Exactly solvable pieces for the mixed-spin (3/2, 1) Heisenberg model on the centred pyrochlore lattice, J = (1, 1/2)

Spins 3/2 (A sites) and 1 (B sites) sit on the infinite centred pyrochlore lattice (an extra site inside every tetrahedron). Its 3D cell has six sites (A1 to A4, B1, B2), and A2(0,1,0) is A2 shifted by (0,1,0) cells. Each cell's 20 bonds form two symmetry classes:
class 1, J₁ = 1: A1–A2, A1–A2(0,1,0), A1–A3, A1–A3(1,0,0), A1–A4, A1–A4(0,0,−1), A2–A3, A2–A3(1,−1,0), A2–A4, A2–A4(0,−1,−1), A3–A4, A3–A4(−1,0,−1) (making a connected net)
class 2, J₂ = 1/2: A1–B1, A1–B2, A2–B1(0,−1,0), A2–B2, A3–B1(−1,0,0), A3–B2, A4–B1(0,0,1), A4–B2 (spokes, making a connected net)
H = Σ J Sᵢ·Sⱼ counts each bond once, with ħ = 1. Bound the ground-state energy per site, e.

Decimal bounds are rounded outwards (lower ones down, upper ones up). Gaps and percentages come from the printed numbers.

Let cₖ be the mean of ⟨S·S⟩ over class k. The classes have 2 and 4/3 bonds per site, so e = 2c₁ + (2/3)c₂. An operator inequality on a small piece, averaged over its symmetry copies, constrains c₁ and c₂ in any state. Minimizing e under such constraints gives a lower bound. A piece's sites are numbered as listed, and a sum of spins shares its letter with its quantum number.

Single bonds allow −15/4 ≤ c₁ ≤ 9/4 for spins 3/2 and 3/2 and −5/2 ≤ c₂ ≤ 3/2 for spins 1 and 3/2, so e ≥ −55/6, with the optimum c = (−15/4, −5/2).

Stars.
(a) On the eight-arm star {A1, B1, B2, A2, A3, A4, A2(0,1,0), A3(1,0,0), A4(0,0,−1)}, K = S₂+…+S₉ and T = S₁+K give S₁·K = (1/2)T(T+1) − (1/2)K(K+1) − 15/8, with minimum −18 at (K, T) = (11, 19/2) (next −33/2 at (10, 17/2), then −15 at (9, 15/2)). Its bonds 1–4, 1–5, 1–6, 1–7, 1–8, 1–9 (class 1) and 1–2, 1–3 (class 2) give 6c₁ + 2c₂ ≥ −18, which the last optimum's −55/2 violates.
By (a), e = (1/3)(6c₁ + 2c₂) ≥ −6, now at c = (−5/2, −3/2).

Simplices.
(b) On the tetrahedron {A1, A2, A3, A4}, T = S₁+S₂+S₃+S₄ gives S₁·S₂ + S₁·S₃ + S₁·S₄ + S₂·S₃ + S₂·S₄ + S₃·S₄ = (1/2)T(T+1) − 15/2, with minimum −15/2 at T = 0 (next −13/2 at 1, then −9/2 at 2). Its six bonds of class 1 give 6c₁ ≥ −15/2, which the last optimum's −15 violates.
(c) On the 5-site simplex {B2, A1, A2, A3, A4}, T = S₁+…+S₅ gives (the sum of all pairs' products among S₁, S₂, S₃, S₄, S₅) = (1/2)T(T+1) − 17/2, with minimum −17/2 at T = 0 (next −15/2 at 1, then −11/2 at 2). Its bonds 2–3, 2–4, 2–5, 3–4, 3–5, 4–5 (class 1) and 1–2, 1–3, 1–4, 1–5 (class 2) give 6c₁ + 4c₂ ≥ −17/2, which the last optimum's −21 violates.
By (b) and (c), e = (1/6)(6c₁) + (1/6)(6c₁ + 4c₂) ≥ −5/4 − 17/12 = −8/3, now at c = (−5/4, −1/4).

Complete multipartite pieces gain nothing, as c = (−5/4, −1/4) still satisfies all 4 inequalities kept for these pieces, which aren't listed here.

Pieces with weighted inner bonds.
(d) On the 7-site piece {A1, A2, A3, A4, A2(0,1,0), A3(1,0,0), A4(0,0,−1)}, K = S₂+S₃+S₄, L = S₅+S₆+S₇, M = K+L and T = S₁+M give 5S₁·M + 3(S₅·S₆ + S₅·S₇ + S₆·S₇) + 3(S₂·S₃ + S₂·S₄ + S₃·S₄) = (5/2)T(T+1) − (5/2)M(M+1) + (3/2)L(L+1) + (3/2)K(K+1) − 345/8, with minimum −105/2 at (K, L, M, T) = (3/2, 3/2, 3, 3/2), (3/2, 5/2, 4, 5/2) and (5/2, 5/2, 5, 7/2) (next −99/2), up to swapping like groups of sites. Its twelve bonds of class 1, counted with their weights, give 48c₁ ≥ −105/2, which the last optimum's −60 violates.
(e) On the 9-site piece {A1, B1, A2(0,1,0), A3(1,0,0), A4(0,0,−1), B2, A2, A3, A4}, K = S₂+S₃+S₄+S₅, L = S₆+S₇+S₈+S₉, M = K+L and T = S₁+M give 5S₁·M + 3(S₆·S₇ + S₆·S₈ + S₆·S₉ + S₇·S₈ + S₇·S₉ + S₈·S₉) + 3(S₂·S₃ + S₂·S₄ + S₂·S₅ + S₃·S₄ + S₃·S₅ + S₄·S₅) = (5/2)T(T+1) − (5/2)M(M+1) + (3/2)L(L+1) + (3/2)K(K+1) − 393/8, with minimum −117/2 at (K, L, M, T) = (3/2, 3/2, 3, 3/2), (3/2, 5/2, 4, 5/2) and (5/2, 5/2, 5, 7/2) (next −111/2), up to swapping like groups of sites. Its twelve class-1 and eight class-2 bonds, counted with their weights, give 48c₁ + 28c₂ ≥ −117/2, which the last optimum's −67 violates.
By (d) and (e), e = (1/56)(48c₁) + (1/42)(48c₁ + 28c₂) ≥ −15/16 − 39/28 = −261/112, now at c = (−35/32, −3/14).

Trial states give upper bounds.
Point the spins in a plane, with A1 at 0°, A2 at 150°, A3 at 150°, A4 at 300°, B1 at 180°, B2 at 330°, and turn them by 0°, 210° and 90° per cell along the three axes. Then c₁ = (3/8)cos 0° + (3/8)cos 60° + (3/2)cos 150° and c₂ = (3/4)cos 30° + (3/4)cos 180°, so e ≤ −1.5400.
Put A3 and A4 down and A1, A2, B1 and B2 up in every cell. Then 8 of 12 and 4 of 8 bonds are antiparallel, so c = (−3/4, 0) and e ≤ −3/2 = −1.5.
On each antiparallel bond, with i up and j down, now apply exp(−2iθ SˣᵢSʸⱼ), and write s = sin θ, u = cos θ. These gates commute, and a partner of spin S shortens a site's mean spin by u^(2S). Summing 2S over a site's partners gives m = 12 (A1, A2), 16 (A3, A4) and 6 (B1, B2). With g = uᵐ⁻¹, a gated bond's ⟨S·S⟩ is multiplied by gᵢgⱼ + s(gᵢ + gⱼ), and any other's by u^(2S) for each partner that its ends don't share:
  c₁ = (3/8)u¹² + (3/8)u¹⁶ − (3/2)u²⁶ − (3/2)su¹¹ − (3/2)su¹⁵
  c₂ = (3/4)u⁶ − (3/4)u²⁰ − (3/4)su⁵ − (3/4)su¹⁵
At s = 0.1, c ≈ (−0.8982, −0.0933) and e ≤ −1.8586.

Each row keeps the pieces above it, except in the last column. Gaps run from the exact fractions above to the −1.8586 of the gated state, relative to its magnitude.
pieces added | inequalities kept for these pieces (the strongest for each left side) | e ≥ | gap | e ≥ from these and single bonds
single bonds | 4 | −9.1667 | 393% | −9.1667
stars | 6 | −6.0000 | 223% | −6.0000
simplices | 4 | −2.6667 | 43% | −2.6667
complete multipartite pieces | 4 | −2.6667 | 43% | −5.5834
pieces with weighted inner bonds | 153 | −2.3304 | 25% | −2.3304
The last column also rests on:
  4c₁ ≥ −12, from equal weights on the square {A1, A2, A3, A4} (opposite corners first)
  3c₁ + 2c₂ ≥ −31/4, from equal weights on the braced square {A1, A2, B2, A3}
  for complete multipartite pieces, e = (1/4)(4c₁) + (1/3)(3c₁ + 2c₂) ≥ −3 − 31/12 = −67/12
Of the inequalities kept in all rows together, 160 aren't printed above, as no bound in the table needs them.

So −2.3304 ≤ e ≤ −1.8586. The gated state leaves slack 9.3864 in (d) and 12.7740 in (e). Multiplied by 1/56 and 1/42, that is 36% and 64% of the gap of 0.4718. With e ≤ −1.8586, single bonds and the lettered inequalities force −1.094 ≤ c₁ ≤ −0.543; −1.158 ≤ c₂ ≤ 0.494.

Varying J₂ alone also uses:
  6c₁ + 8c₂ ≥ −21/2, from weights 2 (1–2, 1–3, 1–4, 1–5) and 1 (2–3, 2–4, 2–5, 3–4, 3–5, 4–5) on the 5-site simplex {B1, A1, A2(0,1,0), A3(1,0,0), A4(0,0,−1)}
The bound is then a broken line:
J₂ | optimal c | e ≥
0 to 7/8 | (−35/32, −3/14) | −35/16 − (2/7)J₂
7/8 to 2 | (−29/36, −17/24) | −29/18 − (17/18)J₂